Weighted clusters for the spin-1/2 Heisenberg model in a field on a 1/4-depleted square lattice, J = (1, 1, 1, 1), h = 1

Spins 1/2 sit on an infinite square lattice with 1/4 of its sites removed. Its 2D cell has six sites (A1 to A4, B1, B2), and A3(0,−1) is A3 shifted by (0,−1) cells. Each cell's nine bonds form four symmetry classes:
class 1, J₁ = 1: A1–A3(0,−1), A2–A4(−1,0) (making dimers)
class 2, J₂ = 1: A1–A2, A3–A4 (making dimers)
class 3, J₃ = 1: B1–B2 (making dimers)
class 4, J₄ = 1: A1–B2, A2–B1, A3–B1, A4–B2 (making three-site paths)
H = Σ J Sᵢ·Sⱼ − h Σ Sᶻᵢ counts each bond once, with h = 1 and ħ = 1. Bound the ground-state energy per site, e.

Bounds are rounded outwards (lower ones down, upper ones up). Unless stated otherwise, gaps and percentages come from the printed numbers.

Let c₁, c₂, c₃, c₄ be the means of ⟨S·S⟩ over each class and m(A), m(B) those of ⟨Sᶻ⟩ over each letter's sites. Then e = (1/3)c₁ + (1/3)c₂ + (1/6)c₃ + (2/3)c₄ − (2/3)m(A) − (1/3)m(B). Let each bond take the field (1/3)|J| from an A site and (1/3)|J| from a B site. One bond splits by its total Sᶻ, with levels −0.75, 0.25, −1/12, 7/12. Term by term, e ≥ −(3/2) × 0.75 = −1.1250.

Any state bounds e from above. These repeat a unit along the given cell vectors, perhaps with commuting or disjoint gates on top, so that interval arithmetic can evaluate them on the infinite lattice.
optimized unit | repeated by | e ≤
six unentangled spins | (1,0) (0,1) | −0.4583
six spins with 9 commuting gates exp(−iθSᶻSᶻ), one a bond, in local axes | (1,0) (0,1) | −0.5727
one 12-site cluster | (1,0) (0,2) | −0.5779
one 12-site cluster joined by three 4-site gates | (1,1) (1,−1) | −0.5980

For Anderson's cluster bound, spread one cell's total couplings, 2 for c₁, 2 for c₂, 1 for c₃, 4 for c₄, −4 for m(A) and −2 for m(B), over the matching terms in a cluster, to make an operator W. Averaged over its symmetry copies, ⟨W⟩ = 6e in the ground state, so e ≥ λ/6 for its lowest eigenvalue λ. The weights can be tuned, and other terms added with weights that cancel over equivalent places, since neither changes that average. These are five of 38 clusters tried with tuned weights, each the best trade-off of bound and simplicity in its size range, except IV, picked as a weaker contrast:
I, A1 with its three neighbours and three further sites: A1, A2, A3(0,−1), B2, B1, A4(−1,0), A4
II, a class-4 bond with its four neighbours and three further sites: A1, B2, A2, B1, A3(0,−1), A4, A3, A2(1,0), A4(−1,0)
III, a square with its four neighbours and four further sites: A1, A2, B1, B2, A3, A4, A3(0,−1), A4(−1,0), A1(0,1), A2(1,0), A3(−1,0), A4(0,−1)
IV, a decagon with two of its ten neighbours: A1, A2, A4(−1,0), B2(−1,0), A1(−1,0), A3(−1,−1), A4(−1,−1), A2(0,−1), B1(0,−1), A3(0,−1), B1(−1,0), B2(0,−1)
V, a square with its four neighbours and six further sites: A1, A2, B1, B2, A3, A4, A3(0,−1), A4(−1,0), A1(0,1), A2(1,0), B1(0,−1), B2(−1,0), A3(−1,0), A4(0,−1)

The table has certified lower bounds on e, with the number of free weights in brackets. The gap is from a row's best bound to the best trial state's energy, relative to that energy's magnitude, 0.5980.
cluster | sites | bonds by class | equal weights | tuned weights | added pair terms | added three-site terms | gap | seconds
I | 7 | 2+1+1+3 | −0.7481 | −0.6503 (8) | −0.6404 (24) | −0.6373 (74) | 6.6% | 1
II | 9 | 3+2+1+4 | −0.7066 | −0.6334 (13) | −0.6293 (55) | not run | 5.2% | 1
III | 12 | 4+4+1+4 | −0.6791 | −0.6251 (8) | −0.6208 (32) | −0.6201 (156) | 3.7% | 46
IV | 12 | 4+2+2+4 | −0.7946 | −0.6911 (2) | none free | none free | 16% | 2
V | 14 | 4+4+1+6 | −0.7155 | −0.6197 (10) | −0.6159 (42) | not run | 3.0% | 29
On V, tuned weights close 82% of the gap from −0.7155 and added pair terms 3.2%. The 9 sites of II beat the 12 of IV by 0.0618.

Number the sites of V from 1 to 14. Each row's terms share its weight evenly.
for | terms | equal weight | mean in a ground state of that W | tuned weight
c₁ | 1–7, 2–8 | 1 | −0.204 | 1.49
c₁ | 5–9, 6–10 | 1 | −0.283 | 0.51
c₂ | 1–2 | 0.5 | −0.432 | 1.09
c₂ | 5–6 | 0.5 | −0.414 | 0.52
c₂ | 7–14, 8–13 | 1 | −0.411 | 0.39
c₃ | 3–4 | 1 | −0.429 | 1
c₄ | 1–4, 2–3 | 4/3 | −0.356 | 2.09
c₄ | 3–5, 4–6 | 4/3 | −0.377 | 1.53
c₄ | 7–11, 8–12 | 4/3 | −0.521 | 0.38
m(A) | 1, 2 | −0.8 | 0.073 | −2.01
m(A) | 5, 6 | −0.8 | 0.004 | −1.05
m(A) | 7, 8 | −0.8 | −0.182 | −0.7
m(A) | 9, 10 | −0.8 | 0.367 | −0.14
m(A) | 13, 14 | −0.8 | 0.384 | −0.1
m(B) | 3, 4 | −1 | 0.037 | −1.91
m(B) | 11, 12 | −1 | 0.315 | −0.09
Equal weights let m(A) be −0.182 on site 7 but 0.384 on the equivalent site 13. Tuning gives these two terms the weights −0.35 and −0.050, and both means become 0.102 in a mixture of the tuned W's lowest states. For total Sᶻ = −1, 0, 1, 2, 3, W's lowest levels are −3.6521, −3.6967, −3.7181, −3.7179, −3.6800, and no other sector goes below the least of them. With these rounded weights, interval Cholesky factorization proves W ≥ −3.7182, so e ≥ −0.6197.

That optimum still tells apart operators that the lattice makes equivalent. Added terms equalize the sets (a), (b) and (c) in turn, each the best of up to four tried, using five of the 32 further free weights.
set | added terms | mean just before its turn | weight
(a) | SˣSˣ + SʸSʸ on 1–3, 2–4 | 0.170 | −0.39
(a) | SˣSˣ + SʸSʸ on 3–6, 4–5 | 0.176 | 0.08
(a) | SˣSˣ + SʸSʸ on 11–14, 12–13 | 0.254 | 0.31
(b) | SˣSˣ + SʸSʸ on 7–8 | −0.146 | 0.14
(b) | SˣSˣ + SʸSʸ on 9–10 | −0.253 | −0.14
(c) | Sᶻ₁Sᶻ₃, Sᶻ₂Sᶻ₄ | 0.040 | −0.18
(c) | Sᶻ₄Sᶻ₅, Sᶻ₃Sᶻ₆ | 0.041 | 0.08
(c) | Sᶻ₁₂Sᶻ₁₃, Sᶻ₁₁Sᶻ₁₄ | 0.071 | 0.1
The 16 earlier weights are now 1.52, 0.48, 0.96, 0.52, 0.52, 1, 1.94, 1.54, 0.52, −1.86, −1.04, −0.87, −0.1, −0.13, −1.87, −0.13. With this rounding, W ≥ −3.6990, so e ≥ −0.6165, a gain of 0.0032. With unrounded weights, the three steps bring 48%, 41% and 11% of the gain. The table's −0.6159 comes from a separate certificate, with all 42 free weights tuned to seven decimals.

The best lower bound is the table's entry for V with added pair terms, whose certificate isn't printed. So −0.6159 ≤ e ≤ −0.5980, which is 0.1397 to 0.1576 below the unentangled state's −0.4583. Diagonalizing 12 sites with periods (1,1) (1,−1) gives an uncertified −0.6156.
uncertified mean | optimum of cluster V | best trial state | difference × coefficient in e
c₁ | −0.3404 | −0.3047 | 0.0119
c₂ | −0.3394 | −0.3296 | 0.0033
c₃ | −0.3663 | −0.3525 | 0.0023
c₄ | −0.3452 | −0.3362 | 0.0060
m(A) | 0.1035 | 0.1091 | −0.0037
m(B) | 0.0873 | 0.0930 | −0.0019
The last column adds up to 0.0179, which is cluster V's gap.

Retuning cluster III, without added terms, at other values of h gives these bounds, beside some of its uncertified means:
h | e ≥ | m(A) | m(B)
0.25 | −0.5868 | 0.01 | 0.01
0.5 | −0.5928 | 0.04 | 0.03
0.75 | −0.6054 | 0.07 | 0.05
1.25 | −0.6528 | 0.13 | 0.12
1.5 | −0.6903 | 0.17 | 0.17
2 | −0.7926 | 0.25 | 0.25
Used as a trial state at another h, the original ground state has energy e + (−(2/3)m(A) − (1/3)m(B))(h − 1), which can't be below that row's bound. Since e ≤ −0.5980, h = 1.5 gives (2/3)m(A) + (1/3)m(B) ≤ (−0.6903 + 0.5980)/(−0.5) ≤ 0.185 and h = 0.25 gives (2/3)m(A) + (1/3)m(B) ≥ (−0.5868 + 0.5980)/0.75 ≥ 0.014.